A lower bound from overlapping impurity models for a 12-site piece of the triangular lattice in the Hubbard model

The sites, with one orbital each, lie on a triangular grid:

   1   2       3
 4   5   6   7   8
   9      10
        11  12

The 18 nearest-neighbour bonds are 1–2, 4–5–6–7–8, 10–11–12, 1–4, 1–5, 2–5, 2–6, 3–7, 3–8, 4–9, 5–9, 6–10, 7–10 and 10–12. The Hamiltonian is H = −t Σ hᵢⱼ + U Σ nᵢ↑nᵢ↓, where hᵢⱼ = Σσ (c†ᵢσ cⱼσ + h.c.) hops along a bond. Here t = 1 and U = 6, so energies are in units of t.

We bound E₀, the lowest energy of this finite lattice model with eight electrons, by writing H as small impurity models plus free electrons.

Bounds are rounded outwards (lower ones down, upper ones up). Gaps and their percentages come from the printed numbers.

The one-electron levels are −3.397, −2.631, −1.732, −1, −0.305, 0.445, 1 (twice), 1.305, 1.548, 1.732 and 2.036, so eight free electrons close a shell below a gap of 0.695. The best determinant found, which breaks spin symmetry with |n↑ − n↓| up to 0.71, gives −10.394 and a Lanczos vector of spin 0 over 245,025 determinants gives E₀ ≤ −12.806. The difference, 2.412, serves as the correlation energy.

Let P be the spin-summed density matrix of free electrons at a temperature τ. For τ = 0.7, the best of seven tried for single sites, the chemical potential is −0.81 and the occupations, each rounded from its full value, are 1.95, 1.86, 1.58, 1.14, 0.66, 0.29, 0.14 (×2), 0.09, 0.07, 0.05 and 0.03. In P, site i is tied to just one other orbital, its bath fᵢ ∝ Σ Pᵢⱼcⱼ over j ≠ i. Since 6n↑n↓ = 3(n − 1)² + 3(n − 1), we take from H, for each site, the two-orbital piece 3(nᵢ − 1)² − vΣσ(c†ᵢσfᵢσ + h.c.) + a(nᵢ − 1) + b(Σσ f†ᵢσfᵢσ − 1), with fᵢ normalized. What remains has no interaction, and the lowest energies of all the parts add up to a lower bound, although the fᵢ overlap. A piece's lowest energy is taken over all electron numbers. Below, fᵢ is row i of 100P, rounded and without its smallest entries, for the first of the equivalent sites; v, a and b are tuned; and the slack is the piece's mean in the symmetry-averaged trial state less its bound.

sites | fᵢ ∝ | v | a | b | energy ≥ | slack
1 | 40c₅ + 37c₂ + 36c₄ + 8c₉ + 6c₆ − 6c₇ − 6c₁₀ | 0.51 | 2.85 | 0.25 | −0.6027 | 0.111
2 | 40c₅ + 39c₆ + 37c₁ − 5c₉ − 4c₃ − 4c₈ − 4c₁₁ − 4c₁₂ + 3c₄ | 0.68 | 3 | 0.36 | −0.8848 | 0.173
3, 8, 11, 12 | 51c₈ + 45c₇ − 5c₁₁ − 5c₁₂ − 4c₂ − 3c₅ | 0.73 | 2.9 | 0.4 | −0.9217 | 0.083
4 | 44c₉ + 42c₅ + 36c₁ − 5c₆ − 4c₇ − 4c₁₀ + 3c₂ | 0.7 | 2.91 | 0.31 | −0.9029 | 0.184
5 | 42c₄ + 40c₁ + 40c₂ + 37c₉ + 32c₆ − 3c₃ − 3c₈ − 3c₁₁ − 3c₁₂ | 1.27 | 2.64 | −0.12 | −1.9163 | 0.151
6 | 39c₂ + 37c₇ + 37c₁₀ + 32c₅ + 6c₁ − 5c₄ | 0.75 | 3.06 | 0.4 | −1.0052 | 0.208
7, 10 | 45c₃ + 45c₈ + 37c₆ + 36c₁₀ − 6c₁ − 4c₄ | 0.99 | 2.63 | 0.32 | −1.2881 | 0.112
9 | 44c₄ + 37c₅ + 8c₁ − 5c₂ | 0.4 | 2.91 | 0.19 | −0.4754 | 0.159

The 12 pieces add up to at least −12.0503. H's one-body matrix less theirs has eigenvalues e = −4.206, −3.632, −3.225, −3.207 (twice), −3.206, −3.204, −3.203, −2.887, −2.800, −2.787 and −2.296, and the remainder is Σ e(n − 1) over those orbitals, plus (U/2)(8 − 12) = −12. With 8 electrons Σ e(n − 1) is at least 9.319, so E₀ ≥ −12 + 9.319 − 12.0503 = −14.7313. The 12 pieces' slacks add up to 1.542, which is 80% of the 1.9253 between this and the upper bound. The pieces take so much hopping that the gap at the Fermi level shrinks from 0.695 to almost nothing in the remainder.

With P unrounded, τ sets how far the baths reach. A piece can also be a bond with its baths (orthogonalized to it and each other), any one-body terms and tuned shares of U. Each bound is found and verified in about 0.2 s for sites and 1.5 s for bonds, and gaps are shares of the correlation energy.

τ | neighbours' share of Σ Pᵢⱼ², i ≠ j | E₀ ≥ from 12 sites | gap | E₀ ≥ from 18 bonds | gap
0.1 | 88% | −15.380 | 107% | −13.721 | 38%
0.2 | 92% | −15.161 | 98% | −13.725 | 38%
0.3 | 95% | −14.949 | 89% | −13.712 | 38%
0.5 | 97% | −14.703 | 79% | −13.687 | 37%
0.7 | 98% | −14.701 | 79% | −13.650 | 35%
1 | 99% | −14.841 | 84% | −13.612 | 33%
2 | 99.6% | −15.055 | 93% | −13.636 | 34%

Without baths, the bounds and gaps are −17.522 (196%) for sites, −15.845 (126%) for bonds, −15.083 (94%) for triples and −14.182 (57%) for connected sets of four. At best, −13.612 ≤ E₀ ≤ −12.806. At other U, the best of those temperatures give:

U | best determinant | E₀ ≤ | τ | E₀ ≥ from sites | gap | τ | E₀ ≥ from bonds | gap
0.5 | −16.8400 | −16.8717 | 0.1 | −16.9336 | 195% | 0.1 | −16.8891 | 55%
1 | −16.160 | −16.284 | 0.1 | −16.504 | 177% | 0.1 | −16.343 | 48%
2 | −14.804 | −15.276 | 0.3 | −15.929 | 138% | 0.1 | −15.480 | 43%
4 | −12.283 | −13.795 | 0.5 | −15.140 | 89% | 1 | −14.377 | 38%
8 | −9.197 | −12.123 | 0.7 | −14.396 | 78% | 1 | −13.099 | 33%